Josephson array at offset charge 1/2 on the square tube: moment bootstrap

On the infinite square tube (four legs, joined by a ring of rungs at every step), each site has a phase θ and an integer charge n = −i∂/∂θ. A site has 2 leg bonds and 2 rung bonds. With ν = n − 1/2 and θ_ij = θ_i − θ_j,
H = ½ Σ ν_i² − 0.05 Σ_leg cos θ_ij − 0.1 Σ_rung cos θ_ij.
Bound the ground-state energy per site, e.

Bounds and proved ranges are rounded outwards (lower ends down, upper ends up). Gaps come from the rounded bounds.

A first lower bound is an uncertainty relation. Let C + iS = 0.05 Σ_leg exp i(θ − θ_j) + 0.1 Σ_rung exp i(θ − θ_j) around a site, so that C² + S² ≤ 0.09. For A = ν − i(0.8)S, A†A ≥ 0 reads ν² ≥ 0.8C − 0.64S². A site's energy is at least ½ν² − ½C ≥ 0.32C² − 0.1C − 0.0288, so e ≥ −0.037. Using instead ν² ≥ 1/4 and C ≤ 0.3 gives −0.025.

Trial states give the upper bounds 0.0816 from a mean-field product with ⟨n⟩ = 0.50 and |⟨exp iθ⟩| = 0.58; 0.0776 from a product of clusters of 4 sites; 0.0779, 0.0767, 0.0761 and 0.0759 from matrix-product states of bond dimension 2, 4, 8 and 12.

The bootstrap works with the moments of a large periodic lattice's ground state, which stays a ground state when averaged over the space group, complex conjugation, the global phase and (θ, ν) → (−θ, −ν). Let 1 be a neighbour of site 0 across a leg bond and 2 be a neighbour across a rung bond, with a prime for another such neighbour, and average over the choices. Products are Weyl-ordered. Then
e = ½⟨ν²⟩ − 0.05⟨cos(θ₀ − θ₁)⟩ − 0.1⟨cos(θ₀ − θ₂)⟩.
Minimizing this under constraints that the ground state obeys gives a lower bound. For any operators O, the matrix ⟨O†O′⟩ is positive (positivity), and ⟨[H, O]⟩ = 0 (stationarity). As no O can lower the energy, the matrix G(O, O′) = ½⟨O†[H, O′] + O′†[H, O]⟩ is positive too (stability). For example,
⟨[H, ν₀ exp i(θ₀ − θ₁)]⟩ = −0.025 − 0.025⟨cos(θ₁ − θ₁′)⟩ − 0.1⟨cos(θ₁ − θ₂)⟩ − ⟨ν₀ν₁ cos(θ₀ − θ₁)⟩ + ⟨ν₀² cos(θ₀ − θ₁)⟩ + 0.025⟨cos(2θ₀ − 2θ₁)⟩ + 0.025⟨cos(2θ₀ − θ₁ − θ₁′)⟩ + 0.1⟨cos(2θ₀ − θ₁ − θ₂)⟩ = 0
⟨[H, ν₀ exp i(θ₀ − θ₂)]⟩ = −0.05 − 0.05⟨cos(θ₁ − θ₂)⟩ − 0.05⟨cos(θ₂ − θ₂′)⟩ − ⟨ν₀ν₂ cos(θ₀ − θ₂)⟩ + ⟨ν₀² cos(θ₀ − θ₂)⟩ + 0.05⟨cos(2θ₀ − 2θ₂)⟩ + 0.05⟨cos(2θ₀ − θ₁ − θ₂)⟩ + 0.05⟨cos(2θ₀ − θ₂ − θ₂′)⟩ = 0
G(ν, ν) = 0.05⟨cos(θ₀ − θ₁)⟩ + 0.1⟨cos(θ₀ − θ₂)⟩
G(exp(iθ), exp(iθ)) = 1/2
G(ν exp(iθ), ν exp(iθ)) = 1/8 + (3/2)⟨ν²⟩ + 0.05⟨cos(θ₀ − θ₁)⟩ + 0.1⟨cos(θ₀ − θ₂)⟩
G(exp(iθ), ν exp(iθ)) = 1/4 + ⟨ν²⟩

The first rung is positivity for the operators 1, ν₀, and ν_j and exp ±iθ_0j for the 4 neighbours j of site 0. Later rungs add stationarity and stability, which grow with the moments in use, and these groups of operators (not counting any that the first rung has):
phases (28 operators): exp iθ within four steps
far (31 operators): ν and exp iθ_ij on bonds with an end within one step
two-step (26 operators): exp iθ_ik for two-step paths ijk that contain site 0
doubles (44 operators): exp 2iθ_ij on bonds at site 0, and exp ±i(θ_ji + θ_jk) for paths ijk that contain site 0
kicks (26 operators): exp iθ_i times 1, ν_i, ν_j or exp iθ_ij on the same bonds
currents (16 operators): ν_i exp ±iθ_ij there
integers: ⟨O†N(N − 1)O′⟩ is positive for phase factors O, as N = n₀ or n₀ + n_j is a whole number
Each dual certificate is checked in interval arithmetic. Its residual is controlled by a priori bounds from ⟨ν²⟩ ≤ 0.56, which holds because e is at most the energy of n = 0.

Each row keeps the earlier constraints. Where there was a choice, the first column shows the gap that each candidate would leave, and the best was taken. Gaps to 0.0759 are relative to the best trial state's gain over the state n = 0, which is 1/8 − 0.0759 = 0.0491.
gap if added | added | moments | largest matrix | e ≥ | gap | seconds (other candidates excluded)
– | first rung | 16 | 14 | −0.0255 | 207% | 0.01
phases 207%, far 202%, two-step 188%, doubles 186%, kicks 174%, currents 174%, integers 90%, stationarity 207%, stability 207% | integers | 77 | 14 | 0.0317 | 90% | 0.02
phases 90%, far 84%, two-step 76%, doubles 68%, kicks 34%, currents 35%, stationarity 90%, stability 90% | kicks | 97 | 26 | 0.0590 | 34% | 0.03
phases 22%, far 34%, two-step 34%, doubles 34%, currents 29%, stationarity 32%, stability 33% | phases | 145 | 49 | 0.0650 | 22% | 0.05
far 22%, two-step 22%, doubles 22%, currents 16%, stationarity 22%, stability 22% | currents | 148 | 49 | 0.0681 | 16% | 0.1
far 16%, two-step 15%, doubles 15%, stationarity 16%, stability 16% | two-step | 305 | 56 | 0.0686 | 15% | 0.2
far 15%, doubles 15%, stationarity 15%, stability 15% | doubles | 474 | 100 | 0.0686 | 15% | 0.4
far 15%, stationarity 15%, stability 15% | far | 611 | 131 | 0.0686 | 15% | 0.9
stationarity 15%, stability 15% | stationarity | 611 | 131 | 0.0687 | 15% | 0.9
– | stability | 938 | 131 | 0.0687 | 15% | 2
The last rung has 98 stationarity equations. Its gap is 168% without integers, 16% without kicks, 16% without phases, 16% without currents and still 15% without any one of two-step, doubles, stationarity, far or stability.

Some optimal moments of the first and last rungs follow. They are uncertified, and quantities at an optimum use their unrounded values. Extremizing a moment on the last rung, with the energy held below the best trial state's, proves a range for it. A dash marks a first-rung moment that isn't in e.
moment | first rung | last rung | proved range
⟨ν²⟩ | 0.042 | 0.262 | 0.253 to 0.285
⟨cos(θ₀ − θ₁)⟩ | 0.30 | 0.38 | 0.15 to 0.45
⟨cos(θ₀ − θ₂)⟩ | 0.31 | 0.43 | 0.31 to 0.47
⟨ν₀ν₁⟩ | – | −0.03 | −0.14 to 0.10
⟨cos(2θ₀ − 2θ₁)⟩ | – | −0.01 | −0.07 to 0.09
At the last optimum, G(exp(iθ), ν exp(iθ))² ≤ G(exp(iθ), exp(iθ)) G(ν exp(iθ), ν exp(iθ)) reads 0.512² ≤ 0.500 × 0.580. In all, 0.0687 ≤ e ≤ 0.0759.

With integers, kicks, phases, currents and two-step added, at other Josephson couplings:
factor | e ≥ | trial state's e | ⟨ν²⟩
1/4 | 0.1120 | 0.1141 | 0.2499 to 0.2582
1/2 | 0.0983 | 0.1022 | 0.249 to 0.271
2 | −0.001 | 0.015 | 0.25 to 0.39
4 | −0.165 | −0.137 | 0.27 to 0.56